Moment hierarchy for the spin-1/2 XXZ model on the pendant-spin simple cubic lattice, J = (1, 1), Δ = 1.5

Spins 1/2 with Pauli matrices X, Y, Z sit on the infinite simple cubic lattice with one extra site hanging from every site. Its 3D cell has two sites (A, B), and A(1,0,0) is A shifted by (1,0,0) cells. Each cell's four bonds form two symmetry classes:
class 1, J₁ = 1: A–A(1,0,0), A–A(0,1,0), A–A(0,0,1) (making a connected net)
class 2, J₂ = 1: A–B (to the pendant sites, making dimers)
H = Σ J (XᵢXⱼ + YᵢYⱼ + Δ ZᵢZⱼ) counts each bond once, with Δ = 1.5. Bound the ground-state energy per site, e.

Bounds and proved ranges are rounded outwards (lower ends down, upper ends up). Gaps and percentages come from the printed numbers.

Let t₁, t₂ be the means of ⟨XX + YY⟩ over each class and z₁, z₂ those of ⟨ZZ⟩ over each class. Then e = 1.5 t₁ + 0.5 t₂ + 2.25 z₁ + 0.75 z₂. Averaged over spin rotations about z, a bond has ⟨XX⟩ = ⟨YY⟩ = t/2. One bond splits into blocks with ZZ = −1 and 1, with levels −3.5, 0.5, 1.5. Term by term, e ≥ −2 × 3.5 = −7.0000.

Any state bounds e from above. These repeat a unit along the given cell vectors, perhaps with commuting or disjoint gates on top, so that interval arithmetic can evaluate them on the infinite lattice.
optimized unit | repeated by | e ≤
four unentangled spins | (1,1,0) (1,0,1) (0,1,1) | −3 + 10⁻⁶
four spins with 8 commuting gates exp(−iθSᶻSᶻ), one a bond, in local axes | (1,1,0) (1,0,1) (0,1,1) | −3.2664
one 16-site cluster | (2,0,0) (0,2,0) (0,0,2) | −3.1933
one 16-site cluster joined by two 4-site gates | (2,0,0) (0,2,0) (0,0,2) | −3.2472

The matrix ⟨P†Q⟩ over any list of operators is positive semidefinite in every state. A ground state averaged over symmetries keeps its energy, so entries can be equated under translations and 48 point operations, and many vanish or coincide by spin symmetries and time reversal. Optimizing over the remaining entries, or moments, is a semidefinite program, whose dual certificate is verified in interval arithmetic. Lists are centred on A and B, with 1 included, and reach is the sum of an operator's sites' distances from the centre, in bonds. For example, with A, A(1,0,0), B, A(−1,0,0) as sites 0 to 3, the matrix's real part includes
P \ Q | X₀ | X₁ | X₂ | iZ₀Y₂ | iZ₀Y₃
X₀ | 1 | (1/2)t₁ | (1/2)t₂ | (1/2)t₂ | (1/2)t₁
X₁ | (1/2)t₁ | 1 | ⟨X₁X₂⟩ | 0 | 0
X₂ | (1/2)t₂ | ⟨X₁X₂⟩ | 1 | −z₂ | 0
iZ₀Y₂ | (1/2)t₂ | 0 | −z₂ | 1 | ⟨X₁X₂⟩
iZ₀Y₃ | (1/2)t₁ | 0 | 0 | ⟨X₁X₂⟩ | 1

rung | operators added (how many at each centre) | moments | e ≥ | relative gap to −3.2664 | uncertified t₁, t₂, z₁, z₂ | seconds
1 | X, Y, Z to reach 1 (24+6); H's own bond strings to reach 1 (21+3) | 10 | −3.6104 | 11% | −0.60, −0.97, −0.72, −0.81 | <0.1
2 | X, Y, Z to reach 3 (264+96); H's own bond strings to reach 3 (129+21) | 201 | −3.6104 | 11% | −0.60, −0.97, −0.72, −0.81 | 0.3
3 | other Pauli strings on bonds to reach 3 (258+42) | 325 | −3.3027 | 1.1% | −0.26, −0.50, −0.87, −0.94 | 1
4 | products of spins two steps apart to reach 2 (405+54) | 957 | −3.2915 | 0.77% | −0.24, −0.48, −0.88, −0.95 | 5
5 | X, Y, Z to reach 4 (576+264); three-spin products to reach 2 (567+0) | 2095 | −3.2831 | 0.51% | −0.23, −0.46, −0.88, −0.95 | 27
Three-spin products live on connected triples.

Starting from rung 4's −3.2915, each group of operators is either dropped or extended by one shell, and the extensions' gains were used to choose rung 5:
operators | e ≥ if dropped | next reach (how many) | moments | e ≥ if extended
X, Y, Z | −3.3124 | 4 (576+264) | 1047 | −3.2895
H's own bond strings | −3.2919 | not run | – | –
other Pauli strings on bonds | −3.3079 | 5 (834+258) | 1727 | −3.2899
products of spins two steps apart | −3.3027 | not run | – | –
three-spin products | absent | 2 (567+0) | 1197 | −3.2843
Dropping X, Y, Z costs most, 0.0209 or 83% of that rung's gap. Of the extensions that were run, that of three-spin products gains most, 0.0072 or 29% of that rung's gap.

Rung 5 raises the −7.0000 found by hand to −3.2831, with a separate certificate that isn't printed. So −3.2831 ≤ e ≤ −3.2664, which is 0.2664 to 0.2831 below the unentangled state's −3. Quantum Monte Carlo on 1024 sites at temperature 1/10 gives an uncertified −3.2752 ± 0.0004, 47% of the way from the lower bound to the upper. Minimizing and maximizing a mean under rung 4 and e ≤ −3.2664 bounds it too.
symmetry-averaged mean | rung 5, uncertified | best trial state | proved range
t₁ | −0.233 | −0.200 | −0.331 to −0.145
t₂ | −0.465 | −0.423 | −0.696 to −0.260
z₁ | −0.882 | −0.902 | not run
z₂ | −0.955 | −0.967 | −0.984 to −0.892
XX on A–A(1,1,0) (2 steps) | 0.020 | not run | −0.003 to 0.055
XX on A–B(1,0,0) (2 steps) | 0.021 | not run | −0.005 to 0.061
XX on A–A(1,1,1) (3 steps) | −0.015 | not run | −0.070 to 0.047
XX on A–B(1,1,0) (3 steps) | −0.016 | not run | not run
XX on A–B(1,1,1) (4 steps) | 0.015 | not run | not run

At other values of Δ, rung 4 and a state with commuting gates, its repeating unit and angles chosen afresh for each row, give these bounds, beside the rung's uncertified means:
Δ | e ≥ | e ≤ | relative gap | t₁ | t₂ | z₁ | z₂ | XX on A–A(1,1,0)
0 | −2.1399 | −2.1018 | 1.8% | −1.04 | −1.17 | −0.09 | −0.19 | 0.47
0.5 | −2.2747 | −2.2225 | 2.3% | −1.00 | −1.23 | −0.12 | −0.26 | 0.44
1 | −2.4746 | −2.3810 | 3.9% | −0.74 | −1.08 | −0.37 | −0.54 | 0.27
2 | −4.2165 | −4.2034 | 0.31% | −0.17 | −0.36 | −0.93 | −0.98 | 0.01
2.5 | −5.1721 | −5.1641 | 0.15% | −0.14 | −0.28 | −0.96 | −0.98 | 0.01
3.5 | −7.1221 | −7.1181 | 0.056% | −0.10 | −0.20 | −0.98 | −0.99 | 0.003